Bounds on the magnetization curve of the spin-1/2 Heisenberg antiferromagnet on a six-coordinated hexagonal net, J = (1/2, 1, 3/4)

Spins 1/2 sit on an infinite six-coordinated hexagonal net. Its 3D cell has six sites (A1 to A6), and A3(0,0,1) is A3 shifted by (0,0,1) cells. Each cell's 18 bonds form three symmetry classes:
class 1, J₁ = 1/2: A1–A3, A1–A3(0,0,1), A2–A5, A2–A5(0,0,−1), A4–A6, A4–A6(0,0,−1) (making chains)
class 2, J₂ = 1: A1–A6(1,0,0), A1–A6(1,0,−1), A2–A3(−1,−1,0), A2–A3(−1,−1,1), A4–A5(0,1,0), A4–A5(0,1,−1) (making chains)
class 3, J₃ = 3/4: A1–A2, A1–A4, A2–A4, A3–A5(0,0,−1), A3–A6(0,0,−1), A5–A6 (making triangles)
H = Σ J Sᵢ·Sⱼ − h Σ Sᶻᵢ counts each bond once, with ħ = 1. Bound the ground-state energy per site e at every h ≥ 0, and the field h* at which all spins become polarized.

Decimal bounds and ranges are rounded outwards (lower ends down, upper ends up). Gaps and the trial energy's size come from the rounded bounds.

Let c₁, c₂, c₃ be the mean of ⟨S·S⟩ over each class, and m that of ⟨Sᶻ⟩. Then e = (1/2)c₁ + c₂ + (3/4)c₃ − hm. A piece with total spin T has Tᶻ ≤ T, so any rising line under its levels, plotted against T, is an operator inequality in Tᶻ. Averaged over the piece's symmetry copies, it holds for these means in any state. S₁, S₂, … are a piece's spins as listed, and a sum of spins shares its letter with its quantum number.

The bond A1–A3 has levels −3/4, 1/4 at T = 0, 1, so c₁ ≥ max[−3/4, 2m − 3/4].
The bond A1–A6(1,0,0) likewise gives c₂ ≥ max[−3/4, 2m − 3/4].
The bond A1–A2 likewise gives c₃ ≥ max[−3/4, 2m − 3/4].
(a) On the six-arm star {A1, A2, A3, A4, A3(0,0,1), A6(1,0,0), A6(1,0,−1)}, K = S₂+…+S₇ and T = S₁+K give S₁·K = (1/2)T(T+1) − (1/2)K(K+1) − 3/8. Its lowest level for each T is −1, −3/2, −2, 3/2 at T = 1/2, 3/2, 5/2, 7/2, and Tᶻ averages to 7m. So
  2c₁ + 2c₂ + 2c₃ ≥ max[−2, (49/2)m − 43/4].
(b) On the triangle {A1, A2, A4}, T = S₁+S₂+S₃ gives S₁·S₂ + S₁·S₃ + S₂·S₃ = (1/2)T(T+1) − 9/8. Its lowest level for each T is −3/4, 3/4 at T = 1/2, 3/2, and Tᶻ averages to 3m. So
  3c₃ ≥ max[−3/4, (9/2)m − 3/2].
(c) On the square {A1, A1(0,0,1), A3(0,0,1), A6(1,0,0)} (opposite corners first), K = S₁+S₂, L = S₃+S₄ and T = K+L give K·L = (1/2)T(T+1) − (1/2)L(L+1) − (1/2)K(K+1). Its lowest level for each T is −2, −1, 1 at T = 0, 1, 2, and Tᶻ averages to 4m. So
  2c₁ + 2c₂ ≥ max[−2, 4m − 2, 8m − 3].
(d) On the 5-site piece {A1, A6(1,0,0), A6(1,0,−1), A2, A4}, K = S₄+S₅, L = S₂+S₃+K and T = S₁+L give 2S₁·L + S₄·S₅ = T(T+1) − L(L+1) + (1/2)K(K+1) − 3/2. Its lowest level for each T is −11/4, −11/4, 9/4 at T = 1/2, 3/2, 5/2, and Tᶻ averages to 5m. So
  4c₂ + 5c₃ ≥ max[−11/4, 25m − 41/4].

Minimizing e under these, with c₁ ≤ 1/4, c₂ ≤ 1/4, c₃ ≤ 1/4 and |m| ≤ 1/2, gives a broken line:
h | optimal c₁, c₂, c₃ | optimal m | e ≥
0 to 3/4 | −5/16, −11/16, 0 | 0 | −27/32
3/4 to 1 | −3/8, −3/8, −1/4 | 1/8 | −3/4 − (1/8)h
1 to 19/16 | −7/24, −3/8, −1/4 | 1/6 | −17/24 − (1/6)h
19/16 to 25/8 | −1/4, −49/124, −29/124 | 11/62 | −345/496 − (11/62)h
25/8 to 33/8 | −1/4, −1/4, −1/8 | 1/4 | −15/32 − (1/4)h
above 33/8 | 1/4, 1/4, 1/4 | 1/2 | 9/16 − (1/2)h
As e is concave in h, and its slope is at least −1/2, only the corners need proof, each by a positive combination of the inequalities. For example:
  h = 0: e = (1/8)(c₁ + c₂ + c₃) + (3/8)(c₁ + c₂) + (1/8)(4c₂ + 5c₃) ≥ −1/8 − 3/8 − 11/32 = −27/32
  h = 19/16: e = (1/16)(2c₃ − 3m) + (1/2)(c₁ + c₂ − 2m) + (1/8)(4c₂ + 5c₃) ≥ −1/16 − 1/2 − 11/32 = −29/32
  h = 33/8: e = (1/2)(c₁ − 2m) + (c₂ − 2m) + (3/8)(2c₃ − 3m) ≥ −3/8 − 3/4 − 3/8 = −3/2

Trial states give upper bounds. In the cone state the spins have azimuth 0° at A1, 120° at A2, 180° at A3, 240° at A4, 300° at A5, 60° at A6, advancing by 120°, 120° and 0° per cell along the axes, and one polar angle θ. So e ≤ −(15/32) sin²θ + (9/16) cos²θ − (1/2)h cos θ, which is least at cos θ = (8/33)h, up to 1.
State 1 has all spins up: c₁ = 1/4, c₂ = 1/4, c₃ = 1/4 and m = 1/2, so e ≤ 9/16 − (1/2)h.

The pieces are added one at a time below. Gaps are relative to 0.468, the size of the trial energy at h = 0. The last column is what the inequalities allow once e is at most the trial energy, before that is rounded.
h | e ≥ from bonds | with (a) | with (b) | with (c) | with (d) | e ≤ | gap | m over its saturated value
0 | −1.688 | −1.000 | −0.938 | −0.938 | −0.844 | −0.468 (cone) | 80% | ≤ 0.50
1 | −1.688 | −1.032 | −0.938 | −0.938 | −0.875 | −0.529 (cone) | 74% | ≤ 0.63
2 | −1.688 | −1.167 | −1.114 | −1.063 | −1.051 | −0.711 (cone) | 73% | ≤ 0.75
3 | −1.688 | −1.375 | −1.296 | −1.230 | −1.228 | −1.014 (cone) | 46% | 0.15 to 0.87
4 | −1.688 | −1.584 | −1.478 | −1.469 | −1.469 | −1.438 (cone) | 6.6% | 0.43 to 0.99

Above h = 33/8 the lower bound equals the polarized state's energy, so h* ≤ 33/8 = 4.125. The cone is lower than that state up to h = 33/8. So h* = 33/8 exactly.